Bottom of the lowest band, from local energies, in a base-centred orthorhombic lattice with space group Amm2

A particle in the infinite continuum has H = −∇² + V, where

V = −C₁ + 0.8 C₂ + 0.8 C₃
C₁ = cos x
C₂ = cos y cos z
C₃ = cos x cos y sin z

The coordinates are the phases bᵢ·r of the conventional cell's reciprocal basis, so ∇² = ∂x² + 1.5∂y² + 2∂z², with energies in units of ħ²b₁²/2m. Reciprocal vectors G = (h, j, l) have integer entries with j + l even, and |G|² = h² + 1.5j² + 2l². Bound the least energy E₀, which is measured from V's mean.

Bounds are rounded outwards (lower ones down, upper ones up). Percentages come from the printed numbers.

Term by term V ≥ −(1×1 + 0.8×1 + 0.8×1) = −2.6, and subdividing the cell proves V ≥ v = −2.14. To improve on E₀ ≥ −2.14, write H = (∇ + ∇S)†·(∇ + ∇S) + ε, with S real and periodic. Here ε = V + ∇²S − |∇S|² is the local energy of exp(−S). The first term is nonnegative and annihilates exp(−S), so min ε ≤ E₀ ≤ max ε (Barta).

Build S from C₁, C₂ and C₃. Each symmetrized wave C below has −∇²C = tC, so its coefficient in ∇Cᵢ·∇Cⱼ is that in CᵢCⱼ times (tᵢ + tⱼ − t)/2.

wave | t | size at most
C₁ | 1 | 1
C₂ | 3.5 | 1
C₃ | 4.5 | 1
C₄ = cos y sin z | 3.5 | 1
C₅ = cos 2x | 4 | 1
C₆ = cos x cos y cos z | 4.5 | 1
C₇ = cos 2y | 6 | 1
C₈ = cos 2x cos y sin z | 7.5 | 1
C₉ = cos 2z | 8 | 1
C₁₀ = cos x sin 2z | 9 | 1
C₁₁ = cos 2x cos 2y | 10 | 1
C₁₂ = cos 2x cos 2z | 12 | 1
C₁₃ = cos 2y cos 2z | 14 | 1
C₁₄ = cos x cos 2y sin 2z | 15 | 1
C₁₅ = cos 2x cos 2y cos 2z | 18 | 1

C₁² = 1/2 + (1/2) C₅, so |∇C₁|² = 1/2 − (1/2) C₅
C₁C₂ = C₆, so ∇C₁·∇C₂ = 0
C₁C₃ = (1/2) C₄ + (1/2) C₈, so ∇C₁·∇C₃ = (1/2) C₄ − (1/2) C₈
C₂² = 1/4 + (1/4) C₇ + (1/4) C₉ + (1/4) C₁₃, so |∇C₂|² = 7/8 + (1/8) C₇ − (1/8) C₉ − (7/8) C₁₃
C₂C₃ = (1/4) C₁₀ + (1/4) C₁₄, so ∇C₂·∇C₃ = −(1/8) C₁₀ − (7/8) C₁₄
C₃² = 1/8 + (1/8) C₅ + (1/8) C₇ − (1/8) C₉ + (1/8) C₁₁ − (1/8) C₁₂ − (1/8) C₁₃ − (1/8) C₁₅, so |∇C₃|² = 9/16 + (5/16) C₅ + (3/16) C₇ − (1/16) C₉ − (1/16) C₁₁ + (3/16) C₁₂ + (5/16) C₁₃ + (9/16) C₁₅

For S = s₁C₁ + s₂C₂ + s₃C₃, ε has mean −0.5 s₁² − 0.875 s₂² − 0.5625 s₃², and its terms include C₁ times −1 − s₁, C₂ times 0.8 − 3.5 s₂ and C₃ times 0.8 − 4.5 s₃.

The coefficients −1, 8/35 and 8/45 would make ∇²S cancel V. Tuned for a term-by-term estimate, S = −0.32 C₁ + 0.23 C₂ + 0.18 C₃ gives
ε = −0.1157125 − 0.68 C₁ − 0.005 C₂ − 0.01 C₃ + 0.0576 C₄ + 0.041075 C₅ − 0.0126875 C₇ − 0.0576 C₈ + 0.0086375 C₉ + 0.01035 C₁₀ + 0.002025 C₁₁ − 0.006075 C₁₂ + 0.0361625 C₁₃ + 0.07245 C₁₄ − 0.018225 C₁₅.
The waves add up to at most 1.0179 in size, so E₀ ≥ −1.134.

Tuned for the true minimum, S = −0.5 C₁ + 0.2 C₂ + 0.17 C₃ gives
ε = −0.17625625 − 0.5 C₁ + 0.1 C₂ + 0.035 C₃ + 0.085 C₄ + 0.11596875 C₅ − 0.01041875 C₇ − 0.085 C₈ + 0.00680625 C₉ + 0.0085 C₁₀ + 0.00180625 C₁₁ − 0.00541875 C₁₂ + 0.02596875 C₁₃ + 0.0595 C₁₄ − 0.01625625 C₁₅.
At (0, 0, π), ε ≈ −0.658, and subdivision proves −0.692 ≤ ε ≤ 0.61 everywhere.

Since min ε is concave in S, it can be maximized numerically, and then proved by subdivision. The listed waves join S in order of their terms' sizes in the last ε above. The shortfall is measured from the upper end of −0.4474 ≤ E₀ ≤ −0.4473, which Ritz's method and a Schur complement give in 633 fully symmetric functions (the ground state is positive, so it has that symmetry).

waves in S | rounded coefficients of C₁, C₂, C₃ | E₀ ≥ | relative shortfall | time
C₁, C₂ and C₃ | −0.50, 0.21, 0.17 | −0.688 | 54% | 64 ms
+ C₄, C₅ | −0.74, 0.21, 0.12 | −0.561 | 25% | 0.1 s
+ C₈, C₁₃, C₁₄ | −0.72, 0.23, 0.15 | −0.510 | 14% | 0.3 s
+ C₆, C₇, C₉, C₁₀, C₁₁, C₁₂, C₁₅ | −0.73, 0.22, 0.15 | −0.488 | 9.1% | 0.6 s
+ 15 more from the previous row's ε | −0.82, 0.22, 0.16 | −0.461 | 3.1% | 0.8 s

Add one wave to C₁, C₂ and C₃ and optimize again, for six of the twelve others. C₄ with a rounded coefficient of 0.058 gives E₀ ≥ −0.612 (removing 32% of the shortfall), C₅ with 0.037 gives −0.643 (19%), C₈ with −0.020 gives −0.608 (33%), C₁₃ with 0.0060 gives −0.652 (15%), C₁₄ with 0.0059 gives −0.667 (8.7%) and C₁₅ with −0.0055 gives −0.663 (10%).

Second-order perturbation theory gives −1²×(1/2)/1 − 0.8²×(1/4)/3.5 − 0.8²×(1/8)/4.5 ≈ −0.5635, which is provably too low, by about 26% of |E₀|.